Building the Kantorovich potential of three electrons on 10 sites of a simple cubic lattice

A finite lattice model has three electrons, at most one per site. The sites are A (1,0,0), B (2,1,0), C (1,0,1), D (0,1,1), E (1,1,1), F (2,1,1), G (1,0,2), H (0,1,2), J (1,1,2), K (2,1,2). The softened Coulomb pair energy 240/(r + 1) is rounded to w = 120, 99, 88, 80, 74, 70, 63 at squared distances r² = 1, 2, 3, 4, 5, 6, 8. The mean occupations are ρ = A 0.2, B 0.2, C 0.4, D 0.2, E 0.2, F 0.4, G 0.4, H 0.2, J 0.4, K 0.4. A plan is a mixture of configurations (lists of occupied sites) with these means, and V is the least mean repulsion of any plan. No quantum state with these occupations has less.

The pair energies are
   B   C  D   E   F   G   H   J   K
A 99 120 88  99  88  80  70  74  70
B     88 74  99 120  70  63  74  80
C        99 120  99 120  88  99  88
D           120  80  88 120  99  74
E               120  99  99 120  99
F                    88  74  99 120
G                        99 120  99
H                           120  80
J                               120

Given any potential u on the sites, call a configuration's repulsion minus its sum of u its net energy. If c is the lowest of the 120 net energies, averaging gives V ≥ c + Σ u_i ρ_i. Start from the Hartree potential Σ_{j≠i} w_ij ρ_j, rounded: u = A 244, B 240, C 265, D 256, E 307, F 259, G 258, H 255, J 273, K 251. The lowest is BEH, with c = 261 − 240 − 307 − 255 = −541, so V ≥ −541 + 782.8 = 241.8.

If every lowest configuration has at most k electrons in a set S, but ρ(S) > k, raising u on S by δ gains δ(ρ(S) − k), until a fuller configuration ties. Each step scans many sets for an S with a large gain. It lists the configurations that are lowest, then one that ties with them soonest and its present net energy.
1. S = CFJ has ρ = 1.2 but gets none from BEH. AEJ has 1 there, at 293 − 244 − 307 − 273 = −531, so δ = 10. Now u = (244, 240, 275, 256, 307, 269, 258, 255, 283, 251), c = −541, V ≥ 253.8.
2. S = GJK has ρ = 1.2 but gets at most 1 from AEJ, BEH. EGK has 2 there, at 297 − 307 − 258 − 251 = −519, so δ = 22. Now u = (244, 240, 275, 256, 307, 269, 280, 255, 305, 273), c = −563, V ≥ 258.2.
3. S = CDFH has ρ = 1.2 but gets none from AEJ, EGK. BCJ has 1 there, at 261 − 240 − 275 − 305 = −559, so δ = 4. Now u = (244, 240, 279, 260, 307, 273, 280, 259, 305, 273), c = −563, V ≥ 263.
4. S = ACDGH has ρ = 1.4 but gets 1 from AEJ, BCJ, EGK. DFG has 2 there, at 256 − 260 − 273 − 280 = −557, so δ = 6. Now u = (250, 240, 285, 266, 307, 273, 286, 265, 305, 273), c = −569, V ≥ 265.4.
5. S = CFK has ρ = 1.2 but gets at most 1 from AEJ, BCJ, DFG, EGK. CHK has 2 there, at 256 − 285 − 265 − 273 = −567, so δ = 2. Now u = (250, 240, 287, 266, 307, 275, 286, 265, 305, 275), c = −571, V ≥ 265.8.
6. S = AFJK has ρ = 1.4 but gets 1 from BCJ, CHK, DFG, EGK. AFJ has 3 there, at 261 − 250 − 275 − 305 = −569, so δ = 2/2 = 1. Now u = (251, 240, 287, 266, 307, 276, 286, 265, 306, 276), c = −572, V ≥ 266.2.

The lowest configurations can now be mixed into ρ, and such a plan attains the bound:
probability | configuration | repulsion | sum of u
0.2 | AFJ | 88 + 74 + 99 = 261 | 833
0.2 | BCJ | 88 + 74 + 99 = 261 | 833
0.2 | CHK | 88 + 88 + 80 = 256 | 828
0.2 | DFG | 80 + 88 + 88 = 256 | 828
0.2 | EGK | 99 + 99 + 99 = 297 | 869
Hence V = 0.2·261 + 0.2·261 + 0.2·256 + 0.2·256 + 0.2·297 = 266.2, which is 125.2 below the mean field, Σ_{i<j} w_ij ρ_i ρ_j = 391.4. Relative to that 125.2, the gap was 19% initially, 9.9% after step 1, 2.6% after step 3 and 0.32% after step 5.

Since c doesn't depend on ρ, the same u is a tangent bound for every other density:
charge moved | tangent bound | exact | an optimal plan
0.2 from A to B | 266.2 − 0.2·11 = 264 | 266.8 | 0.2 BCJ + 0.2 BHK + 0.2 CFJ + 0.2 DFG + 0.2 EGK
0.2 from C to A | 266.2 − 0.2·36 = 259 | 259 | 0.2 AFJ + 0.2 AHK + 0.2 BCJ + 0.2 DFG + 0.2 EGK
0.2 from H to G | 266.2 + 0.2·21 = 270.4 | 272 | 0.2 AGK + 0.2 BCJ + 0.2 CFJ + 0.2 DFG + 0.2 EGK
0.4 from F to K | 266.2 + 0.4·0 = 266.2 | 267.8 | 0.2 AJK + 0.2 BCJ + 0.2 CHK + 0.2 DGK + 0.2 EGK